Two-sided bounds on the three lowest D levels of charges −2, −1, +6 with masses 1, 2, ∞

Particles 1, 2 and 3 have charges −2, −1, +6 and masses 1, 2, ∞, and move in continuous space. With ħ = 1,
H = p₁²/2 + p₂²/4 − 12/r₁ − 6/r₂ + 2/r₁₂,
where r₁ and r₂ are measured from particle 3.
The D sector has L = 2 and even parity. Its continuum starts at E∞ = −72, the 1s energy of the pair (1, 3). Enclose its lowest levels E₁ ≤ E₂ ≤ E₃, relative to the binding energies Bₖ = E∞ − Eₖ.

Bounds and the final ranges are rounded outwards (lower ends down, upper ends up). Gaps, shortfalls and percentages in the text come from the printed numbers, unless stated otherwise.

Dropping the repulsion. Removing the positive term 2/r₁₂ lowers every level and leaves the hydrogenic energies −72/n₁² − 36/n₂², of which those with both particles above 1s lie in the continuum. So E₁ ≥ −76.0000 (1s3d), E₂ ≥ −74.2500 (1s4d), E₃ ≥ −73.4400 (1s5d) and E₄ ≥ −73.0000 (1s6d). Particle 1's orbital is named first. The radial functions begin 1s ∝ exp(−12r₁), 3d ∝ r₂² exp(−4r₂), 4d ∝ r₂²(1 − r₂) exp(−3r₂), 5d ∝ r₂²(1 − 1.6r₂ + 0.549r₂²) exp(−2.4r₂) and 6d ∝ r₂²(1 − 2r₂ + (8/7)r₂² − (4/21)r₂³) exp(−2r₂).

Bazley's projection. Part of the repulsion can be put back: summed over the lowest j of these states, Cauchy–Schwarz gives 1/r₁₂ ≥ Σ |m⟩(D⁻¹)ₘₙ⟨n| with Dₘₙ = ⟨m|r₁₂|n⟩. For 1s3d, 1s4d, 1s5d and 1s6d,
D ≈ [0.884, −0.280, −0.109, −0.0640; −0.280, 1.76, −0.513, −0.201; −0.109, −0.513, 2.88, −0.791; −0.0640, −0.201, −0.791, 4.25],
2D⁻¹ ≈ [2.44, 0.457, 0.200, 0.0956; 0.457, 1.31, 0.283, 0.121; 0.200, 0.283, 0.798, 0.165; 0.0956, 0.121, 0.165, 0.508],
whose diagonal keeps 92%, 87%, 83% and 76% of their mean repulsions 2.66, 1.50, 0.959 and 0.666. Adding such a matrix, unrounded, to the j energies and diagonalizing gives the bounds below, for some of the j tried. States left out keep their energies, and are named in brackets where they set a bound.
j | up to | E₁ ≥ | E₂ ≥ | E₃ ≥ | E₄ ≥
1 | 1s3d | −74.2500 (1s4d) | −73.7383 | −73.4400 (1s5d) | −73.0000 (1s6d)
2 | 1s4d | −73.8082 | −73.4400 (1s5d) | −73.0000 (1s6d) | −72.8601
3 | 1s5d | −73.8075 | −73.0147 | −73.0000 (1s6d) | −72.7347 (1s7d)
4 | 1s6d | −73.8068 | −73.0147 | −72.7347 (1s7d) | −72.6475
5 | 1s7d | −73.8063 | −73.0146 | −72.6480 | −72.5625 (1s8d)
6 | 1s8d | −73.8060 | −73.0145 | −72.6480 | −72.4492
15 | 1s17d | −73.8052 | −73.0141 | −72.6479 | −72.4492

Temple and Lehmann. Take the bound on E₄, rounded down, as ρ = −72.45. No level lies between E₃ and ρ, so (H − E₃)(H + 72.45) ≥ 0. Any ψ with ⟨H⟩ < −72.45 and variance σ² then gives E₃ ≥ ⟨H⟩ − σ²/(−72.45 − ⟨H⟩). Temple's bound uses the third Rayleigh–Ritz function, and Lehmann's the function that maximizes the right-hand side, among
ψ = [w₂²P(Ω) + w₁w₂P(Ω − 2) + w₁²P(Ω − 4)] exp(−12r₁ − 1.6r₂) + [w₂²P(Ω − 1) + w₁w₂P(Ω − 2)] exp(−9.2r₁ − 9.2r₂),
where wⱼ = xⱼ + iyⱼ, and each P(n) is any polynomial of degree n in r₁, r₂, r₁₂ (absent for n < 0). For φ = w₂² exp(−12r₁ − 1.6r₂), with θᵢ the angle at particle i,
Hφ/φ ≈ −72.64 − 3.6/r₂ + 2/r₁₂,
[H, r₁₂]φ/φ ≈ −2.5/r₁₂ + 12 cos θ₁ + 0.8 cos θ₂ + w₁/(w₂r₁₂),
so a factor 1 + (4/3)r₁₂ cancels φ's pole at r₁₂ = 0. The table gives the Ritz upper bound, that function's variance, the two lower bounds, and the gap from Lehmann to Ritz.
Ω | terms | Ritz | σ² | Temple | Lehmann | gap/B₃ | seconds
1 | 5 | −58.84 | 847 | – | – | – | 0.01
2 | 16 | −72.640 | 0.00445 | −72.664 | −72.662 | 0.034 | 0.05
3 | 38 | −72.6402 | 0.001163 | −72.6464 | −72.6451 | 0.0077 | 0.1
4 | 76 | −72.64029 | 2.42e-4 | −72.6416 | −72.64118 | 0.0014 | 0.3
5 | 135 | −72.64029 | 5.56e-5 | −72.64059 | −72.64046 | 2.7e-4 | 0.8
6 | 220 | −72.640292 | 1.23e-5 | −72.640357 | −72.640330 | 5.9e-5 | 3
Up to Ω = 1 the Ritz value exceeds −72.45, so no lower bound is given. Interval arithmetic certifies −72.640330 ≤ E₃ ≤ −72.640292, and the upper bound gives the scale B₃ ≈ 0.6403.

A certificate of 10 terms:
ψ = (1 − 1.07r₂ + 0.245r₂²) w₂² exp(−12r₁ − 1.6r₂) + (0.262r₁₂ − 3.84r₂² − 1.93r₁r₂ + 5.77r₂r₁₂ + 0.894r₁r₁₂ − 1.7r₁₂²) w₂² exp(−9.2r₁ − 9.2r₂) + (−0.0427) w₁w₂ exp(−9.2r₁ − 9.2r₂)
has ⟨H⟩ ≈ −72.64030 and σ² ≈ 0.00140. Subtracting 0.00140/0.1903 gives E₃ ≥ −72.6477, which is 0.012 B₃ short of the upper bound. Refitting without each term in turn, with unrounded coefficients, multiplies the shortfall by 39, 44, 49, 1.1, 2.8, 1.5, 3.3, 1.2, 1.9, 1.2.

Uncertified moments of three trial functions for E₃, where a cusp is the mean logarithmic slope of ψ at contact:
function | Ritz, Ω = 2 | Lehmann, Ω = 2 | Ritz, Ω = 6
⟨r₁⟩ | 0.1250 | 0.1250 | 0.1250
⟨r₂⟩ | 4.313 | 4.340 | 4.310
⟨r₁₂⟩ | 4.315 | 4.342 | 4.313
⟨1/r₁₂⟩ | 0.3199 | 0.3135 | 0.3201
cusp in r₁ (Kato's value: −12) | −12.00 | −12.00 | −12.00

Level 2. The lower bound on E₃, rounded down, now serves as ρ = −72.641, with
ψ = [w₂²P(Ω) + w₁w₂P(Ω − 2) + w₁²P(Ω − 4)] exp(−12r₁ − 2.6r₂) + [w₂²P(Ω − 1) + w₁w₂P(Ω − 2)] exp(−9.2r₁ − 9.2r₂). Its first term has Hφ/φ ≈ −73.69 − 2.1/r₂ + 2/r₁₂.
Ω | terms | Ritz | σ² | Temple | Lehmann | gap/B₂ | seconds
1 | 5 | −72.824 | 1.22 | −79.5 | −73.81 | 0.99 | 0.01
2 | 16 | −72.985 | 0.255 | −73.73 | −73.041 | 0.056 | 0.05
3 | 38 | −72.9995 | 0.0332 | −73.093 | −73.0030 | 0.0035 | 0.1
4 | 76 | −73.00049 | 0.00222 | −73.0067 | −73.00089 | 4.0e-4 | 0.3
5 | 135 | −73.000536 | 1.16e-4 | −73.00086 | −73.000604 | 6.8e-5 | 0.9
6 | 220 | −73.000537 | 1.49e-5 | −73.000579 | −73.000558 | 2.1e-5 | 3
At Ω = 2, by the unrounded values, Lehmann gives up about 0.0091 in ⟨H⟩ to cut σ² from 0.255 to 0.0214. So −73.000558 ≤ E₂ ≤ −73.000537, and the upper bound gives the scale B₂ ≈ 1.001.

A certificate of 9 terms:
ψ = (1 − 0.19r₂ − 0.0092r₁r₂ + 0.01r₁r₁₂ − 0.22r₂³ − 0.00061r₁r₂r₁₂) w₂² exp(−12r₁ − 2.6r₂) + (−5.1r₂² + 6.3r₂r₁₂ − 1.4r₁₂²) w₂² exp(−9.2r₁ − 9.2r₂)
has ⟨H⟩ ≈ −72.9965 and σ² ≈ 0.00748. Subtracting 0.00748/0.3555 gives E₂ ≥ −73.018, which is 0.017 B₂ short of the upper bound. Refitted without each term in turn, the shortfall grows by factors of 13, 1.5, 1.0, 1.0, 47, 1.0, 3.8, 2.7, 1.4. With so few terms the bound is still weaker than Bazley's −73.0141.

What mattered for E₂. With the space at Ω = 4 restricted in one way at a time, the unrounded bounds lie this far from the unrounded Ritz value at Ω = 6, in units of B₂:
restriction | terms | Ritz above | Lehmann below
full space | 76 | 4.0e-5 | 3.5e-4
without exp(−9.2r₁ − 9.2r₂) | 46 | 1.9e-4 | 0.020
no r₁₂ in P | 38 | 2.7e-4 | 0.041
even powers of r₁₂ in P | 50 | 7.3e-5 | 0.018
P linear in r₁₂ | 60 | 4.6e-5 | 0.0039
P quadratic in r₁₂ | 71 | 4.1e-5 | 6.0e-4
only the factor w₂² | 55 | 4.7e-5 | 0.0021
exact cusps for each factor and exponential | 52 | 1.8e-4 | 0.028

Level 1. The lower bound on E₂, rounded down, now serves as ρ = −73.001, with
ψ = [w₂²P(Ω) + w₁w₂P(Ω − 2) + w₁²P(Ω − 4)] exp(−12r₁ − 4.5r₂) + [w₂²P(Ω − 1) + w₁w₂P(Ω − 2)] exp(−12r₁ − 12r₂). Its first term has Hφ/φ ≈ −77.0625 + 0.75/r₂ + 2/r₁₂.
Ω | terms | Ritz | σ² | Temple | Lehmann | gap/B₁ | seconds
0 | 1 | −72.9 | 3.92 | – | – | – | 0.01
1 | 5 | −73.64 | 1.07 | −75.4 | −74.19 | 0.31 | 0.01
2 | 16 | −73.760 | 0.267 | −74.12 | −73.808 | 0.027 | 0.06
3 | 38 | −73.7768 | 0.0453 | −73.836 | −73.7816 | 0.0027 | 0.2
4 | 76 | −73.77870 | 0.00540 | −73.7857 | −73.77915 | 2.5e-4 | 0.4
5 | 135 | −73.778869 | 4.96e-4 | −73.77951 | −73.778911 | 2.4e-5 | 1
6 | 220 | −73.7788813 | 3.95e-5 | −73.778933 | −73.7788866 | 3.0e-6 | 3
Up to Ω = 0 the Ritz value exceeds −73.001, so no lower bound is given. At Ω = 2, by the unrounded values, Lehmann gives up about 0.018 in ⟨H⟩ to cut σ² from 0.267 to 0.0485. So −73.7788866 ≤ E₁ ≤ −73.7788813, and the upper bound gives the scale B₁ ≈ 1.779.

A certificate of 8 terms:
ψ = (r₂ − 0.67r₂² − 0.15r₁r₂ + 0.15r₁r₁₂ + 0.77r₂³) w₂² exp(−12r₁ − 4.5r₂) + (0.25 + 3.7r₂r₁₂ − 0.97r₁₂²) w₂² exp(−12r₁ − 12r₂)
has ⟨H⟩ ≈ −73.7683 and σ² ≈ 0.0229. Subtracting 0.0229/0.7673 gives E₁ ≥ −73.799, which is 0.011 B₁ short of the upper bound. Refitted without each term in turn, the shortfall grows by factors of 19, 2.5, 2.8, 2.8, 6.6, 4.3, 1.7, 1.2.

Where the slack in E₁ is. By quadrature, each range of the larger distance holds these shares of the Ritz function's probability and variance:
max(r₁, r₂) | probability at Ω = 4 | σ² at Ω = 2 | σ² at Ω = 4
below 0.04 | < 0.1% | 0.3% | 1.5%
0.04 to 0.2 | < 0.1% | 52.0% | 61.1%
0.2 to 1 | 28.9% | 37.0% | 28.1%
1 to 3 | 70.8% | 10.5% | 6.5%
above 3 | 0.3% | 0.2% | 2.8%

Bazley's slack. At j = 15, with an eigenvector of about 0.887 1s3d − 0.460 1s4d − 0.043 1s5d − 0.023 1s6d + …, the bound E₁ ≥ −73.8052 falls short of the best upper bound by 0.015 B₁. By the unrounded bounds, adding the single state 2p2p recovers 5.9% of the shortfall, 2s3d 0.55%, 2p3p 5.7%, 3p2p 0.56%, 3d2s 0.0032% and 3s3d 0.055%. These gains needn't add, and these states together recover 12%.

What follows. Far out, particle 2 feels −4/r and has reduced mass 2, so B = 16/ν² defines an effective quantum number ν. The last 3 columns show how far each lower bound falls short of the best upper one, divided by that level's scale.
k | Bₖ | ν | no repulsion | Bazley | Lehmann
1 | 1.7788813 to 1.7788866 | 2.99906 to 2.99907 | 1.2 | 0.015 | 3.0e-6
2 | 1.000537 to 1.000558 | 3.9988 to 3.9990 | 1.2 | 0.014 | 2.1e-5
3 | 0.640292 to 0.640330 | 4.9987 to 4.9989 | 1.2 | 0.012 | 5.9e-5